Stability against breakup of charges (−1, +2, −2, −1, +2) of masses (5, 3, 3, 1.5, 1) in a plane

Five point charges move in a continuous plane, with H = Σ pᵢ²/2mᵢ + Σᵢ<ⱼ qᵢqⱼ/rᵢⱼ and ħ = 1. Particles 1 to 5 have charges −1, +2, −2, −1, +2 and masses 5, 3, 3, 1.5, 1. E is the bottom of the spectrum, at zero total momentum. Labels such as 12 name groups of particles. Is there a bound state, and by how much?

All bounds are rounded outwards (lower ones down, upper ones up), with T rounded up. Percentages come from the printed numbers and, except the first trial function's, are rounded down.

By the HVZ theorem the continuum starts at the lowest breakup into two fragments. A trial energy proves binding only against lower bounds on those. A fragment with no attraction counts as 0, and a pair with attraction −g/r and ν = 1/mᵢ + 1/mⱼ has −2g²/ν. Triples are bounded below by a verified local energy (Barta) or by their pairs, and quadruples by a splitting into triples. Upper bounds come from Gaussians or from their own breakups. Rounded outwards:
12: g = 2, ν = 8/15, energy −15
15: g = 2, ν = 1.2, energy [−6.667, −6.666]
23: g = 4, ν = 2/3, energy −48
24: g = 2, ν = 1, energy −8
35: g = 4, ν = 4/3, energy −24
45: g = 2, ν = 5/3, energy −4.8
123: [−48.295, −48.052], at least 0.10% below its pair 23
124: [−18.116, −18.041], at least 20% below its pair 12
125: [−15.024, −15.000], not shown to be below its pair 12
135: [−24.240, −24.068], at least 0.28% below its pair 35
145: [−9.094, −9.061], at least 35% below its pair 15
234: [−48.122, −48.000], not shown to be below its pair 23
235: [−48.147, −48.010], at least 0.020% below its pair 23
245: [−8.014, −8.000], not shown to be below its pair 24
345: [−24.081, −24.000], not shown to be below its pair 35
1234: [−48.337, −48.052]
1235: [−61.611, −55.827]
1245: [−20.892, −19.800]
1345: [−24.396, −24.068]
2345: [−55.767, −53.050]

The breakups are:
fragments | their charges | energy
145 + 23 | 0, 0 | [−57.094, −57.061]
1235 + 4 | +1, −1 | [−61.611, −55.827]
234 + 15 | −1, +1 | [−54.789, −54.666]
2345 + 1 | +1, −1 | [−55.767, −53.050]
123 + 45 | −1, +1 | [−53.095, −52.852]
1234 + 5 | −2, +2 | [−48.337, −48.052]
235 + 14 | +2, −2 | [−48.147, −48.010]
124 + 35 | 0, 0 | [−42.116, −42.041]
345 + 12 | −1, +1 | [−39.081, −39.000]
135 + 24 | −1, +1 | [−32.240, −32.068]
1345 + 2 | −2, +2 | [−24.396, −24.068]
1245 + 3 | +2, −2 | [−20.892, −19.800]
125 + 34 | +3, −3 | [−15.024, −15.000]
245 + 13 | +3, −3 | [−8.014, −8.000]
134 + 25 | −4, +4 | 0
The threshold is in [−61.611, −57.061]. If the lowest breakup has oppositely charged fragments, their 1/r tail binds them. So it's enough to get below the breakups whose fragments aren't oppositely charged, which lie at or above −57.094 (145 + 23).

A first trial function is exp(−Σ aᵢⱼrᵢⱼ²), with a₁₂ = 0.15, a₁₅ = 4.0, a₂₃ = 56, a₂₄ = 0.088, a₃₅ = 0.095, a₄₅ = 0.83 and the rest zero. Its kinetic energy is Σaν ≈ (0.15 × 8/15 + 4.0 × 1.2 + 56 × 2/3 + 0.088 × 1 + 0.095 × 4/3 + 0.83 × 5/3) ≈ 43.8. Each ⟨1/r⟩ is √(2π/Ω), where Ω is the pair's resistance in a network of conductances aᵢⱼ: Ω₁₂ = 3.153, Ω₁₃ = 3.161, Ω₁₄ = 1.341, Ω₁₅ = 0.2451, Ω₂₃ = 0.01784, Ω₂₄ = 3.652, Ω₂₅ = 3.135, Ω₃₄ = 3.660, Ω₃₅ = 3.142, Ω₄₅ = 1.118. The potential energy is −2 × 1.412 + 2 × 1.410 + 2.165 − 2 × 5.063 − 4 × 18.77 − 2 × 1.312 + 4 × 1.416 + 2 × 1.310 − 4 × 1.414 − 2 × 2.371 ≈ −87.8. The total, about −44.0, is 29% short of −61.611.

Sums of such Gaussians, with every aᵢⱼ locally optimized as a random search adds terms, under a growing cap on their widths, give in ball arithmetic the upper bounds U. Margins are relative, and rounded down.
Gaussians | U | margin below −61.611 | below −57.061 (no proof) | seconds
1 | −44.4 | −28.0% | −22.2% | 0.09
4 | −55.0 | −10.8% | −3.62% | 0.4
12 | −56.6 | −8.14% | −0.808% | 1.2
35 | −57.002 | −7.49% | −0.104% | 2.4
100 | −58.413 | −5.20% | 2.36% | 5.3
300 | −58.519 | −5.02% | 2.55% | 31

U first passes −57.094 with 100 Gaussians, so the system is bound. But U doesn't get below −61.611, so no least binding energy is proved. A separate splitting of H into triples gives E ≥ −69.43, so the binding energy is at most 12.4.

In the last trial state (⟨1/r⟩ is rounded so as to raise the energy, and ⟨r⟩ is uncertified):
pairs | qᵢqⱼ | ⟨1/r⟩ | ⟨r⟩ | ⟨r⟩ of the pair alone
12 | −2 | 7.2359 | 0.289 | 0.133
13 | +2 | 5.6578 | 0.299 | –
14 | +1 | 3.2896 | 0.484 | –
15 | −2 | 6.6700 | 0.288 | 0.300
23 | −4 | 22.369 | 0.0931 | 0.0833
24 | −2 | 3.7388 | 0.485 | 0.250
25 | +4 | 4.6936 | 0.355 | –
34 | +2 | 3.4110 | 0.489 | –
35 | −4 | 5.9602 | 0.343 | 0.167
45 | −2 | 4.3154 | 0.451 | 0.417
Its potential energy is thus V ≤ −117.03, and its kinetic energy is found to be T ≤ 11.285/m₁ + 68.574/m₂ + 67.516/m₃ + 2.9702/m₄ + 8.9194/m₅. For other masses the same state, best dilated, gives E ≤ −V²/(4T). That proves binding if it's below each breakup whose fragments don't have opposite charges, since a 1/r tail binds any that do. For a fragment of three or more, lighter particles keep the lower bound, and ones f times as heavy at worst multiply it by f. For example:
change | T | E ≤ | those breakups ≥ | verdict
m₁ × 0.8 | 59.085 | −57.95 | −57.10 (145 + 23) | bound
m₁ × 1.25 | 58.069 | −58.96 | −59.37 (145 + 23) | undecided
m₂ × 0.8 | 64.235 | −53.30 | −51.77 (145 + 23) | bound
m₂ × 1.25 | 53.949 | −63.46 | −62.43 (145 + 23) | bound
m₃ × 0.8 | 64.147 | −53.37 | −51.77 (145 + 23) | bound
m₃ × 1.25 | 54.019 | −63.38 | −62.43 (145 + 23) | bound
m₄ × 0.8 | 59.015 | −58.01 | −57.10 (145 + 23) | bound
m₄ × 1.25 | 58.124 | −58.90 | −59.37 (145 + 23) | undecided
m₅ × 0.8 | 60.750 | −56.36 | −57.10 (145 + 23) | undecided
m₅ × 1.25 | 56.736 | −60.34 | −59.37 (145 + 23) | bound